# Bounds from the two-particle reduced Hamiltonian: 6 electrons in 5 orbitals of ethylene beside the allyl anion, 3.60 Å apart

Ethylene beside the allyl anion, stacked in parallel 3.60 Å apart (atoms 1 to 6 are the first one's). Bond lengths in Å: C1–C2 1.32; C8–C9 1.37. We keep 6 electrons in 5 localized RHF/6-31G orbitals, and freeze the other 34. Filled in the mean field: 1 = σ(C1–C2), 2 = πx(C1–C2), 3 = π(C8–C9). Empty: 4 = π*(C1–C2), 5 = σ*(C1–C2).

H = Σ h_pq E_pq + ½ Σ (pq|rs) (E_pq E_rs − δ_qr E_ps), where E_pq = a†_p↑ a_q↑ + a†_p↓ a_q↓. It is defined by these rounded integrals, in units of 10 millihartree, with h_pq = h_qp and (pq|rs) = (qp|rs) = (rs|pq). Any others are zero.
h11 = −276, h22 = −194, h33 = −113, h44 = −169, h55 = −142, h12 = 3, h15 = −1, h23 = 1, h24 = −2, h34 = 5, h45 = 1
(11|11) = 76, (11|22) = 51, (11|33) = 15, (11|44) = 52, (11|55) = 68, (22|22) = 45, (22|33) = 15, (22|44) = 46, (22|55) = 49, (33|33) = 46, (33|44) = 15, (33|55) = 14, (44|44) = 50, (44|55) = 52, (55|55) = 66
(12|12) = 6, (14|14) = 2, (15|15) = 14, (24|24) = 14, (25|25) = 3, (45|45) = 4
(11|34) = −2, (22|34) = −2, (33|12) = −1, (33|24) = 1, (33|34) = 2, (33|45) = −1, (44|34) = −2, (55|34) = −2
(12|45) = 5, (14|25) = 3, (15|23) = −1, (15|24) = 11, (23|24) = −1

Proved bounds are rounded outwards, and the gaps between them come from the printed numbers. Means, estimates and other approximate numbers below are rounded one at a time, so a list of them can miss its exact total in the last digit, and one that shows as zero may just be small. The bounds and gains that are used to compare choices come from unrounded coefficients, so a proof with rounded ones can differ from them. Choices that are combined are tuned again together, so their gains do not simply add.

The aim is to bound the lowest energy E of 6 electrons from below, with a proof that diagonalizes only a two-particle matrix.

## A trial state

H is small enough to diagonalize numerically, so we use the ground state and its energy to choose a short trial state, allowing up to nine configurations and 36 determinants in all. For an upper bound, mix these configurations, where |↑↓2↑↓⟩ means a†_1↑ a†_2↓ a†_3↑ a†_3↓ a†_4↑ a†_5↓ acting on the vacuum, and so on:
φ1 = |22200⟩
φ2 = |20220⟩
φ3 = |↑↑2↓↓⟩ − 2|↑↓2↑↓⟩ + |↑↓2↓↑⟩ + |↓↑2↑↓⟩ − 2|↓↑2↓↑⟩ + |↓↓2↑↑⟩
φ4 = |02202⟩
The determinant |22200⟩ has the energy −2·276 − 2·194 − 2·113 + 76 + 45 + 46 + 4·51 + 4·15 + 4·15 − 2·6 = −687. By the Slater–Condon rules, the lower triangle of ⟨φi|H + 687|φj⟩ is
φ1: 0
φ2: 14, 67
φ3: 66, 36, 2112
φ4: 14, 0, 36, 252
Take ψ = 100 φ1 − 18 φ2 − 3 φ3 − 5 φ4. Then ⟨ψ|H + 687|ψ⟩ = −52016 and ⟨ψ|ψ⟩ = 10457, so E ≤ −687 − 52016/10457 ≤ −691.97.

## Putting every pair in the lowest pair state

Each of N particles belongs to N − 1 pairs, so H is the sum over all pairs of M/(N − 1), where M = h(1) + h(2) + (N − 1) v(1, 2) is Coleman's reduced Hamiltonian for two particles, and v is the repulsion. If M's lowest eigenvalue is m, then M − m is a sum of projectors on pair states, each of which contributes the square of an operator that removes a pair. There are N(N − 1)/2 pairs, so E ≥ N m/2.

Write s12 for the singlet pair state of orbitals 1 and 2, t12 for their triplets, and so on. The diagonal of M is 2 h_pp + (N − 1)(pp|pp) for s_pp, and h_pp + h_qq + (N − 1)((pp|qq) ± (pq|pq)) for s_pq and t_pq. All eigenvalues below include the off-diagonal elements too, and were bounded in exact arithmetic.

With N = 6 electrons, the diagonal is
s11 −172, s12 −185, s13 −314, s14 −175, s15 −8, s22 −163, s23 −232, s24 −63, s25 −76, s33 4, s34 −207, s35 −185, s44 −88, s45 −31, s55 46
t12 −245, t13 −314, t14 −195, t15 −148, t23 −232, t24 −203, t25 −106, t34 −207, t35 −185, t45 −71
Its lowest singlet and triplet eigenvalues are at least −314.27 and −314.35, so E ≥ −3·314.35 = −943.05.

The same can be done with the 4 holes. The completely filled state has the energy −83. Holes repel each other as electrons do, and their one-particle matrix is minus the Fock matrix of that state, h′_pq = −h_pq − Σ_r (2 (pq|rr) − (pr|rq)):
h′11 = −150, h′22 = −150, h′33 = −51, h′44 = −191, h′55 = −269, h′12 = −1, h′15 = 1, h′23 = −1, h′34 = 6, h′45 = 1

With N = 4 holes, the diagonal is
s11 −72, s12 −129, s13 −156, s14 −179, s15 −173, s22 −165, s23 −156, s24 −161, s25 −263, s33 36, s34 −197, s35 −278, s44 −232, s45 −292, s55 −340
t12 −165, t13 −156, t14 −191, t15 −257, t23 −156, t24 −245, t25 −281, t34 −197, t35 −278, t45 −316
Its lowest singlet and triplet eigenvalues are at least −347.54 and −319.74, so E ≥ −83 − 2·347.54 = −778.08.

Holes do better, so go on with holes. The bound is still about 86.1 below the upper bound.

## Limits on how the pairs can be distributed

From now on let s12 and t12 also stand for the mean numbers of hole pairs in those states, and n1 for the mean number of holes in orbital 1. Counting pairs gives 3 n1 = 2 s11 + Σ_q (s1q + t1q), over q ≠ 1. The bound lets all 6 pairs sit in one state, which fermions can't do. None of these quantities can be negative:
- 3 − Σ s, summed over all singlet states, which is half the excess of the total spin squared over its least value.
- 1 − n_p + s_pp, 2 − n_p − n_q + 2 s_pq and 6 − 3 n_p − 3 n_q + 2 t_pq, from squaring the operators that add a pair of holes (the D condition).
- n_p − 2 s_pp, n_p + s_pq − t_pq and 3 n_p − 3 s_pq − t_pq, from squaring the operators that flip a spin in p, or move a particle from p to q without or with a spin matrix (the G condition).
Subtracting any positive multiples of them from H only lowers it, and changes only the diagonal of M and a constant. Subtracting x s_pq or x t_pq lowers that element by 3x, and subtracting x n_p lowers each element by x for each of its particles in p.

Optimizing all 71 quantities together shows that they could raise the bound to about −706.63 (computed, not proved), and we look for a short proof that comes close to that. We add a few quantities at a time, and stop when the rest would close little of the gap to the upper bound.

## Round 1

The bound so far would be reached by about these numbers of pairs, after sharing out any under 0.1 among the rest:
s11 = 0.13, s55 = 5.87
They imply n ≈ (0.09, 0.00, 0.00, 0.00, 3.91), against (0.02, 0.07, 0.00, 1.93, 1.98) in ψ. That puts more than two holes in orbital 5. By itself a quantity can help only if it is negative for these numbers, and it can be used most heavily if it is nearly zero in ψ. Each table has a selection of the quantities not yet subtracted. Of those that are clearly negative, it has up to seven that are most negative compared with their effect on M, and any with Σ s. Of those that are clearly positive, it has the one that is smallest in ψ. The last column is what each quantity would add alone, with the best multiples (computed, not proved).

| quantity | for these numbers | in ψ | gain |
| --- | --- | --- | --- |
| 3 − Σ s | −3.00 | 0.00 | 27.8 |
| n5 − 2 s55 | −7.83 | 0.01 | 44.4 |
| n1 + s14 − t14 | 0.09 | 0.00 | 0.0 |
| 2 − n1 − n5 + 2 s15 | −2.00 | 0.02 | 53.3 |
| 6 − 3 n1 − 3 n5 + 2 t15 | −6.00 | 0.01 | 55.6 |
| 6 − 3 n2 − 3 n5 + 2 t25 | −5.74 | 0.04 | 55.6 |
| 6 − 3 n3 − 3 n5 + 2 t35 | −5.74 | 0.05 | 53.9 |
| 6 − 3 n4 − 3 n5 + 2 t45 | −5.74 | 0.01 | 27.1 |

Optimizing these together, and leaving out those that add little, leads us to subtract
9.7(6 − 3 n1 − 3 n5 + 2 t15)

This leaves the constant 58.2 to pay, and the diagonal of M becomes
s11 −13.8, s12 −99.9, s13 −126.9, s14 −149.9, s15 −114.8, s22 −165, s23 −156, s24 −161, s25 −233.9, s33 36, s34 −197, s35 −248.9, s44 −232, s45 −262.9, s55 −281.8
t12 −135.9, t13 −126.9, t14 −161.9, t15 −257, t23 −156, t24 −245, t25 −251.9, t34 −197, t35 −248.9, t45 −286.9
Its lowest singlet and triplet eigenvalues are at least −290.4 and −290.64, so E ≥ −83 − 2·290.64 − 58.2 = −722.48.

## Round 2

The bound so far would be reached by about these numbers of pairs, after sharing out any under 0.1 among the rest:
t12 = 0.14, t45 = 5.86
They imply n ≈ (0.05, 0.05, 0.00, 1.95, 1.95).

| quantity | for these numbers | in ψ | gain |
| --- | --- | --- | --- |
| 3 − Σ s | 3.00 | 0.00 | 0.0 |
| 1 − n4 + s44 | −0.95 | 0.03 | 8.5 |
| 1 − n5 + s55 | −0.95 | 0.00 | 8.3 |
| n1 + s12 − t12 | −0.09 | 0.02 | 2.0 |
| n2 + s12 − t12 | −0.09 | 0.08 | 2.1 |
| 2 − n4 − n5 + 2 s45 | −1.91 | 0.02 | 5.8 |
| n4 + s45 − t45 | −3.91 | 0.02 | 11.8 |
| n5 + s45 − t45 | −3.91 | 0.08 | 11.8 |

Optimizing these together with the ones subtracted earlier, and leaving out those that add little, leads us to subtract, in all,
3(1 − n4 + s44) + 14.8(6 − 3 n1 − 3 n5 + 2 t15) + 3(n4 + s45 − t45)

This leaves the constant 91.8 to pay, and the diagonal of M becomes
s11 16.8, s12 −84.6, s13 −111.6, s14 −134.6, s15 −84.2, s22 −165, s23 −156, s24 −161, s25 −218.6, s33 36, s34 −197, s35 −233.6, s44 −241, s45 −256.6, s55 −251.2
t12 −120.6, t13 −111.6, t14 −146.6, t15 −257, t23 −156, t24 −245, t25 −236.6, t34 −197, t35 −233.6, t45 −262.6
Its lowest singlet and triplet eigenvalues are at least −266.62 and −266.57, so E ≥ −83 − 2·266.62 − 91.8 = −708.04.

## Where the slack is

As we saw, all the quantities together give about −706.63. They only change the diagonal of M. The full D, Q and G conditions, whose squares also mix different orbitals, would give about −692.32 with the same limit on the spin (both computed, not proved).

The lower bound is at most 16.07 below the upper bound. Evaluating each nonnegative part in ψ shows where that slack lies.

| part | slack |
| --- | --- |
| 3(1 − n4 + s44) | 0.09 |
| 14.8(6 − 3 n1 − 3 n5 + 2 t15) | 0.08 |
| 3(n4 + s45 − t45) | 0.06 |
| the pairs above the lowest eigenvalue of M | 15.84 |

## Result

So −708.04 ≤ E ≤ −691.97 is proved for this Hamiltonian. The window is 16.07 wide (about 161 millihartree). Diagonalizing in floating point gives E ≈ −692.15, which isn't part of the proof.

# The same method for 6 electrons in 5 orbitals of ethylene beside the allyl anion, 2.90 Å apart

Ethylene beside the allyl anion, stacked in parallel 2.90 Å apart (atoms 1 to 6 are the first one's). Bond lengths in Å: C1–C2 1.32; C8–C9 1.37. We keep 6 electrons in 5 localized RHF/6-31G orbitals, and freeze the other 34. Filled in the mean field: 1 = σ(C1–C2), 2 = π(C1–C2), 3 = πx(C8–C9). Empty: 4 = π*(C1–C2), 5 = σ*(C1–C2).

H = Σ h_pq E_pq + ½ Σ (pq|rs) (E_pq E_rs − δ_qr E_ps), where E_pq = a†_p↑ a_q↑ + a†_p↓ a_q↓. It is defined by these rounded integrals, in units of 10 millihartree, with h_pq = h_qp and (pq|rs) = (qp|rs) = (rs|pq). Any others are zero.
h11 = −280, h22 = −198, h33 = −127, h44 = −170, h55 = −145, h12 = 4, h15 = −1, h23 = 3, h24 = −3, h34 = 9, h45 = 2
(11|11) = 76, (11|22) = 52, (11|33) = 18, (11|44) = 51, (11|55) = 68, (22|22) = 45, (22|33) = 18, (22|44) = 46, (22|55) = 50, (33|33) = 45, (33|44) = 19, (33|55) = 18, (44|44) = 48, (44|55) = 51, (55|55) = 66
(12|12) = 6, (14|14) = 2, (15|15) = 14, (24|24) = 14, (25|25) = 3, (34|34) = 1, (45|45) = 4
(11|34) = −4, (22|34) = −4, (33|12) = −2, (33|15) = 1, (33|24) = 1, (33|34) = 4, (33|45) = −1, (44|12) = −1, (44|34) = −4, (55|34) = −4
(12|45) = 5, (14|25) = 3, (15|23) = −1, (15|24) = 11, (23|24) = −2

The aim is to bound the lowest energy E of 6 electrons from below, with a proof that diagonalizes only a two-particle matrix.

## A trial state

H is small enough to diagonalize numerically, so we use the ground state and its energy to choose a short trial state, allowing up to nine configurations and 36 determinants in all. For an upper bound, mix these configurations, where |22↑↓0⟩ means a†_1↑ a†_1↓ a†_2↑ a†_2↓ a†_3↑ a†_4↓ acting on the vacuum, and so on:
φ1 = |22200⟩
φ2 = |20220⟩
φ3 = |↑↑2↓↓⟩ − 2|↑↓2↑↓⟩ + |↑↓2↓↑⟩ + |↓↑2↑↓⟩ − 2|↓↑2↓↑⟩ + |↓↓2↑↑⟩
φ4 = |02202⟩
φ5 = |22↑↓0⟩ − |22↓↑0⟩
φ6 = |00222⟩
The determinant |22200⟩ has the energy −2·280 − 2·198 − 2·127 + 76 + 45 + 45 + 4·52 + 4·18 + 4·18 − 2·6 = −704. By the Slater–Condon rules, the lower triangle of ⟨φi|H + 704|φj⟩ is
φ1: 0
φ2: 14, 65
φ3: 66, 36, 2148
φ4: 14, 0, 36, 258
φ5: −2, 4, 6, 0, 76
φ6: 0, 14, 66, 14, 0, 321
Take ψ = 100 φ1 − 19 φ2 − 3 φ3 − 5 φ4 + 3 φ5 + 2 φ6. Then ⟨ψ|H + 704|ψ⟩ = −54301 and ⟨ψ|ψ⟩ = 10516, so E ≤ −704 − 54301/10516 ≤ −709.16.

## Putting every pair in the lowest pair state

All eigenvalues below include the off-diagonal elements too, and were bounded in exact arithmetic.

With N = 6 electrons, the diagonal is
s11 −180, s12 −188, s13 −317, s14 −185, s15 −15, s22 −171, s23 −235, s24 −68, s25 −78, s33 −29, s34 −197, s35 −182, s44 −100, s45 −40, s55 40
t12 −248, t13 −317, t14 −205, t15 −155, t23 −235, t24 −208, t25 −108, t34 −207, t35 −182, t45 −80
Its lowest singlet and triplet eigenvalues are at least −318.55 and −318.76, so E ≥ −3·318.76 = −956.28.

The same can be done with the 4 holes. The completely filled state has the energy −84. Holes repel each other as electrons do, and their one-particle matrix is minus the Fock matrix of that state, h′_pq = −h_pq − Σ_r (2 (pq|rr) − (pr|rq)):
h′11 = −152, h′22 = −156, h′33 = −63, h′44 = −191, h′55 = −274, h′12 = 2, h′15 = −1, h′23 = −3, h′24 = 1, h′34 = 13

With N = 4 holes, the diagonal is
s11 −76, s12 −134, s13 −161, s14 −184, s15 −180, s22 −177, s23 −165, s24 −167, s25 −271, s33 9, s34 −194, s35 −283, s44 −238, s45 −300, s55 −350
t12 −170, t13 −161, t14 −196, t15 −264, t23 −165, t24 −251, t25 −289, t34 −200, t35 −283, t45 −324
Its lowest singlet and triplet eigenvalues are at least −357.35 and −327.77, so E ≥ −84 − 2·357.35 = −798.7.

Holes do better, so go on with holes. The bound is still about 89.5 below the upper bound.

## Limits on how the pairs can be distributed

From now on let s12 and t12 also stand for the mean numbers of hole pairs in those states, and n1 for the mean number of holes in orbital 1. Counting pairs gives 3 n1 = 2 s11 + Σ_q (s1q + t1q), over q ≠ 1. None of these quantities can be negative:
- 3 − Σ s, summed over all singlet states, which is half the excess of the total spin squared over its least value.
- 1 − n_p + s_pp, 2 − n_p − n_q + 2 s_pq and 6 − 3 n_p − 3 n_q + 2 t_pq, from squaring the operators that add a pair of holes (the D condition).
- n_p − 2 s_pp, n_p + s_pq − t_pq and 3 n_p − 3 s_pq − t_pq, from squaring the operators that flip a spin in p, or move a particle from p to q without or with a spin matrix (the G condition).
Subtracting x s_pq or x t_pq lowers that element by 3x, and subtracting x n_p lowers each element by x for each of its particles in p.

Optimizing all 71 quantities together shows that they could raise the bound to about −723.96 (computed, not proved), and we look for a short proof that comes close to that.

## Round 1

The bound so far would be reached by about these numbers of pairs, after sharing out any under 0.1 among the rest:
s11 = 0.13, s55 = 5.87
They imply n ≈ (0.09, 0.00, 0.00, 0.00, 3.91), against (0.02, 0.08, 0.00, 1.92, 1.98) in ψ. That puts more than two holes in orbital 5. The last column is what each quantity would add alone, with the best multiples (computed, not proved).

| quantity | for these numbers | in ψ | gain |
| --- | --- | --- | --- |
| 3 − Σ s | −3.00 | 0.00 | 29.6 |
| n5 − 2 s55 | −7.83 | 0.01 | 47.2 |
| n1 + s14 − t14 | 0.09 | 0.00 | 0.0 |
| 2 − n1 − n5 + 2 s15 | −2.00 | 0.02 | 54.5 |
| 6 − 3 n1 − 3 n5 + 2 t15 | −6.00 | 0.01 | 59.2 |
| 6 − 3 n2 − 3 n5 + 2 t25 | −5.74 | 0.03 | 58.2 |
| 6 − 3 n3 − 3 n5 + 2 t35 | −5.74 | 0.05 | 57.1 |
| 6 − 3 n4 − 3 n5 + 2 t45 | −5.74 | 0.01 | 28.9 |

Optimizing these together, and leaving out those that add little, leads us to subtract
10.3(6 − 3 n1 − 3 n5 + 2 t15)

This leaves the constant 61.8 to pay, and the diagonal of M becomes
s11 −14.2, s12 −103.1, s13 −130.1, s14 −153.1, s15 −118.2, s22 −177, s23 −165, s24 −167, s25 −240.1, s33 9, s34 −194, s35 −252.1, s44 −238, s45 −269.1, s55 −288.2
t12 −139.1, t13 −130.1, t14 −165.1, t15 −264, t23 −165, t24 −251, t25 −258.1, t34 −200, t35 −252.1, t45 −293.1
Its lowest singlet and triplet eigenvalues are at least −296.6 and −296.87, so E ≥ −84 − 2·296.87 − 61.8 = −739.54.

## Round 2

The bound so far would be reached by about these numbers of pairs, after sharing out any under 0.1 among the rest:
t12 = 0.14, t45 = 5.86
They imply n ≈ (0.05, 0.05, 0.00, 1.95, 1.95).

| quantity | for these numbers | in ψ | gain |
| --- | --- | --- | --- |
| 3 − Σ s | 3.00 | 0.00 | 0.0 |
| 1 − n4 + s44 | −0.95 | 0.03 | 8.3 |
| 1 − n5 + s55 | −0.95 | 0.00 | 8.0 |
| n1 + s12 − t12 | −0.09 | 0.02 | 1.9 |
| n2 + s12 − t12 | −0.09 | 0.08 | 1.5 |
| 2 − n4 − n5 + 2 s45 | −1.91 | 0.02 | 5.8 |
| n4 + s45 − t45 | −3.91 | 0.02 | 11.9 |
| n5 + s45 − t45 | −3.91 | 0.09 | 11.9 |

Optimizing these together with the ones subtracted earlier, and leaving out those that add little, leads us to subtract, in all,
2.7(1 − n4 + s44) + 14.8(6 − 3 n1 − 3 n5 + 2 t15) + 3(n4 + s45 − t45)

This leaves the constant 91.5 to pay, and the diagonal of M becomes
s11 12.8, s12 −89.6, s13 −116.6, s14 −139.9, s15 −91.2, s22 −177, s23 −165, s24 −167.3, s25 −226.6, s33 9, s34 −194.3, s35 −238.6, s44 −246.7, s45 −264.9, s55 −261.2
t12 −125.6, t13 −116.6, t14 −151.9, t15 −264, t23 −165, t24 −251.3, t25 −244.6, t34 −200.3, t35 −238.6, t45 −270.9
Its lowest singlet and triplet eigenvalues are at least −274.9 and −274.92, so E ≥ −84 − 2·274.92 − 91.5 = −725.34.

## Where the slack is

As we saw, all the quantities together give about −723.96. They only change the diagonal of M. The full D, Q and G conditions, whose squares also mix different orbitals, would give about −709.49 with the same limit on the spin (both computed, not proved).

The lower bound is at most 16.18 below the upper bound.

| part | slack |
| --- | --- |
| 2.7(1 − n4 + s44) | 0.09 |
| 14.8(6 − 3 n1 − 3 n5 + 2 t15) | 0.08 |
| 3(n4 + s45 − t45) | 0.06 |
| the pairs above the lowest eigenvalue of M | 15.95 |

## Result

So −725.34 ≤ E ≤ −709.16 is proved for this Hamiltonian. The window is 16.18 wide (about 162 millihartree). Diagonalizing in floating point gives E ≈ −709.33, which isn't part of the proof.

# The same method for 6 electrons in 5 orbitals of ethylene beside the allyl anion, 2.10 Å apart

Ethylene beside the allyl anion, stacked in parallel 2.10 Å apart (atoms 1 to 6 are the first one's). Bond lengths in Å: C1–C2 1.32; C8–C9 1.37. We keep 6 electrons in 5 localized RHF/6-31G orbitals, and freeze the other 34. Filled in the mean field: 1 = σ(C1–C2), 2 = π(C1–C2), 3 = π(C8–C9). Empty: 4 = π*(C1–C2), 5 = σ*(C1–C2).

H = Σ h_pq E_pq + ½ Σ (pq|rs) (E_pq E_rs − δ_qr E_ps), where E_pq = a†_p↑ a_q↑ + a†_p↓ a_q↓. It is defined by these rounded integrals, in units of 10 millihartree, with h_pq = h_qp and (pq|rs) = (qp|rs) = (rs|pq). Any others are zero.
h11 = −287, h22 = −205, h33 = −150, h44 = −165, h55 = −153, h12 = 5, h13 = −3, h14 = 1, h15 = −3, h23 = 12, h24 = −5, h25 = 1, h34 = 16, h35 = −2, h45 = 4
(11|11) = 76, (11|22) = 52, (11|33) = 24, (11|44) = 48, (11|55) = 68, (22|22) = 46, (22|33) = 24, (22|44) = 44, (22|55) = 50, (33|33) = 44, (33|44) = 26, (33|55) = 24, (44|44) = 44, (44|55) = 49, (55|55) = 66
(12|12) = 6, (14|14) = 2, (15|15) = 14, (23|23) = 1, (24|24) = 12, (25|25) = 3, (34|34) = 4, (45|45) = 4
(11|12) = −1, (11|13) = −1, (11|34) = −7, (11|35) = 1, (11|45) = 1, (22|12) = 1, (22|34) = −6, (22|35) = 1, (22|45) = 1, (33|12) = −3, (33|14) = −1, (33|15) = 1, (33|23) = −1, (33|24) = 2, (33|34) = 6, (33|45) = −2, (44|34) = −5, (44|35) = 1, (55|13) = −1, (55|34) = −7, (55|35) = 1, (55|45) = 1
(12|23) = 1, (12|35) = −1, (12|45) = 5, (13|14) = −1, (13|25) = −1, (14|25) = 2, (15|23) = −3, (15|24) = 10, (23|24) = −3, (24|34) = 1, (35|45) = −1

The aim is to bound the lowest energy E of 6 electrons from below, with a proof that diagonalizes only a two-particle matrix.

## A trial state

H is small enough to diagonalize numerically, so we use the ground state and its energy to choose a short trial state, allowing up to nine configurations and 36 determinants in all. For an upper bound, mix these configurations, where |2↑↓20⟩ means a†_1↑ a†_1↓ a†_2↑ a†_3↓ a†_4↑ a†_4↓ acting on the vacuum, and so on:
φ1 = |22200⟩
φ2 = |20220⟩
φ3 = |↑↑2↓↓⟩ − 2|↑↓2↑↓⟩ + |↑↓2↓↑⟩ + |↓↑2↑↓⟩ − 2|↓↑2↓↑⟩ + |↓↓2↑↑⟩
φ4 = |02202⟩
φ5 = |2↑↓20⟩ − |2↓↑20⟩
φ6 = |22020⟩
φ7 = |22↑0↓⟩ − |22↓0↑⟩
φ8 = |00222⟩
φ9 = |20202⟩
The determinant |22200⟩ has the energy −2·287 − 2·205 − 2·150 + 76 + 46 + 44 + 4·52 + 4·24 + 4·24 − 2·6 − 2·1 = −732. By the Slater–Condon rules, the lower triangle of ⟨φi|H + 732|φj⟩ is
φ1: 0
φ2: 12, 72
φ3: 60, 30, 2172
φ4: 14, 0, 30, 256
φ5: −2, 20, 0, 0, 152
φ6: 4, 1, 0, 0, 22, 120
φ7: 4, 0, 0, 0, 0, 0, 202
φ8: 0, 14, 60, 12, 0, 0, 0, 330
φ9: 3, 4, −30, 6, 0, 0, 0, 2, 174
Take ψ = 200 φ1 − 32 φ2 − 5 φ3 − 10 φ4 + 7 φ5 − 7 φ6 − 4 φ7 + 3 φ8 − 3 φ9. Then ⟨ψ|H + 732|ψ⟩ = −184760 and ⟨ψ|ψ⟩ = 41621, so E ≤ −732 − 184760/41621 ≤ −736.43.

## Putting every pair in the lowest pair state

All eigenvalues below include the off-diagonal elements too, and were bounded in exact arithmetic.

With N = 6 electrons, the diagonal is
s11 −194, s12 −202, s13 −317, s14 −202, s15 −30, s22 −180, s23 −230, s24 −90, s25 −93, s33 −80, s34 −165, s35 −183, s44 −110, s45 −53, s55 24
t12 −262, t13 −317, t14 −222, t15 −170, t23 −240, t24 −210, t25 −123, t34 −205, t35 −183, t45 −93
Its lowest singlet and triplet eigenvalues are at least −326.05 and −323.49, so E ≥ −3·326.05 = −978.15.

The same can be done with the 4 holes. The completely filled state has the energy −100. Holes repel each other as electrons do, and their one-particle matrix is minus the Fock matrix of that state, h′_pq = −h_pq − Σ_r (2 (pq|rr) − (pr|rq)):
h′11 = −151, h′22 = −159, h′33 = −85, h′44 = −191, h′55 = −274, h′12 = 1, h′13 = 7, h′14 = 1, h′15 = 1, h′23 = −10, h′24 = 1, h′25 = −1, h′34 = 18, h′35 = −5, h′45 = −5

With N = 4 holes, the diagonal is
s11 −74, s12 −136, s13 −164, s14 −192, s15 −179, s22 −180, s23 −169, s24 −182, s25 −274, s33 −38, s34 −186, s35 −287, s44 −250, s45 −306, s55 −350
t12 −172, t13 −164, t14 −204, t15 −263, t23 −175, t24 −254, t25 −292, t34 −210, t35 −287, t45 −330
Its lowest singlet and triplet eigenvalues are at least −357.82 and −333.7, so E ≥ −100 − 2·357.82 = −815.64.

Holes do better, so go on with holes. The bound is still about 79.2 below the upper bound.

## Limits on how the pairs can be distributed

From now on let s12 and t12 also stand for the mean numbers of hole pairs in those states, and n1 for the mean number of holes in orbital 1. Counting pairs gives 3 n1 = 2 s11 + Σ_q (s1q + t1q), over q ≠ 1. None of these quantities can be negative:
- 3 − Σ s, summed over all singlet states, which is half the excess of the total spin squared over its least value.
- 1 − n_p + s_pp, 2 − n_p − n_q + 2 s_pq and 6 − 3 n_p − 3 n_q + 2 t_pq, from squaring the operators that add a pair of holes (the D condition).
- n_p − 2 s_pp, n_p + s_pq − t_pq and 3 n_p − 3 s_pq − t_pq, from squaring the operators that flip a spin in p, or move a particle from p to q without or with a spin matrix (the G condition).
Subtracting x s_pq or x t_pq lowers that element by 3x, and subtracting x n_p lowers each element by x for each of its particles in p.

Optimizing all 71 quantities together shows that they could raise the bound to about −752.94 (computed, not proved), and we look for a short proof that comes close to that.

## Round 1

The bound so far would be reached by about these numbers of pairs, after sharing out any under 0.1 among the rest:
s11 = 0.12, s55 = 5.88
They imply n ≈ (0.08, 0.00, 0.00, 0.00, 3.92), against (0.01, 0.06, 0.01, 1.94, 1.99) in ψ. That puts more than two holes in orbital 5. The last column is what each quantity would add alone, with the best multiples (computed, not proved).

| quantity | for these numbers | in ψ | gain |
| --- | --- | --- | --- |
| 3 − Σ s | −3.00 | 0.00 | 24.1 |
| n5 − 2 s55 | −7.84 | 0.01 | 38.4 |
| n1 + s14 − t14 | 0.08 | 0.00 | 0.0 |
| 2 − n1 − n5 + 2 s15 | −2.00 | 0.01 | 48.2 |
| 6 − 3 n1 − 3 n5 + 2 t15 | −6.00 | 0.01 | 48.2 |
| 6 − 3 n2 − 3 n5 + 2 t25 | −5.76 | 0.03 | 48.1 |
| 6 − 3 n3 − 3 n5 + 2 t35 | −5.76 | 0.04 | 46.8 |
| 6 − 3 n4 − 3 n5 + 2 t45 | −5.76 | 0.00 | 23.5 |

Optimizing these together, and leaving out those that add little, leads us to subtract
25.5(2 − n1 − n5 + 2 s15)

This leaves the constant 51 to pay, and the diagonal of M becomes
s11 −23, s12 −110.5, s13 −138.5, s14 −166.5, s15 −281, s22 −180, s23 −169, s24 −182, s25 −248.5, s33 −38, s34 −186, s35 −261.5, s44 −250, s45 −280.5, s55 −299
t12 −146.5, t13 −138.5, t14 −178.5, t15 −212, t23 −175, t24 −254, t25 −266.5, t34 −210, t35 −261.5, t45 −304.5
Its lowest singlet and triplet eigenvalues are at least −308.17 and −308.22, so E ≥ −100 − 2·308.22 − 51 = −767.44.

## Round 2

The bound so far would be reached by about these numbers of pairs, after sharing out any under 0.1 among the rest:
t12 = 0.13, t45 = 5.87
They imply n ≈ (0.04, 0.04, 0.00, 1.96, 1.96).

| quantity | for these numbers | in ψ | gain |
| --- | --- | --- | --- |
| 3 − Σ s | 3.00 | 0.00 | 0.0 |
| 1 − n4 + s44 | −0.96 | 0.03 | 2.2 |
| 1 − n5 + s55 | −0.96 | 0.00 | 1.4 |
| n1 + s12 − t12 | −0.09 | 0.02 | 0.8 |
| n2 + s12 − t12 | −0.09 | 0.06 | 1.5 |
| 2 − n4 − n5 + 2 s45 | −1.91 | 0.01 | 5.4 |
| n4 + s45 − t45 | −3.91 | 0.02 | 4.2 |
| n5 + s45 − t45 | −3.91 | 0.07 | 2.4 |

Optimizing these together with the ones subtracted earlier, and leaving out those that add little, leads us to subtract, in all,
8.5(3 − Σ s) + 11.6(1 − n4 + s44) + 28.6(2 − n1 − n5 + 2 s15) + 7.4(n4 + s45 − t45)

This leaves the constant 94.3 to pay, and the diagonal of M becomes
s11 8.7, s12 −81.9, s13 −109.9, s14 −133.7, s15 −267.9, s22 −154.5, s23 −143.5, s24 −152.3, s25 −219.9, s33 −12.5, s34 −156.3, s35 −232.9, s44 −250.9, s45 −269.9, s55 −267.3
t12 −143.4, t13 −135.4, t14 −171.2, t15 −205.8, t23 −175, t24 −249.8, t25 −263.4, t34 −205.8, t35 −258.4, t45 −275
Its lowest singlet and triplet eigenvalues are at least −279.77 and −279.75, so E ≥ −100 − 2·279.77 − 94.3 = −753.84.

## Where the slack is

As we saw, all the quantities together give about −752.94. They only change the diagonal of M. The full D, Q and G conditions, whose squares also mix different orbitals, would give about −736.75 with the same limit on the spin (both computed, not proved).

The lower bound is at most 17.41 below the upper bound.

| part | slack |
| --- | --- |
| 8.5(3 − Σ s) | 0.00 |
| 11.6(1 − n4 + s44) | 0.33 |
| 28.6(2 − n1 − n5 + 2 s15) | 0.34 |
| 7.4(n4 + s45 − t45) | 0.12 |
| the pairs above the lowest eigenvalue of M | 16.60 |
| rounding of the total and of the rows above | 0.02 |

## Result

So −753.84 ≤ E ≤ −736.43 is proved for this Hamiltonian. The window is 17.41 wide (about 174 millihartree). Diagonalizing in floating point gives E ≈ −736.62, which isn't part of the proof.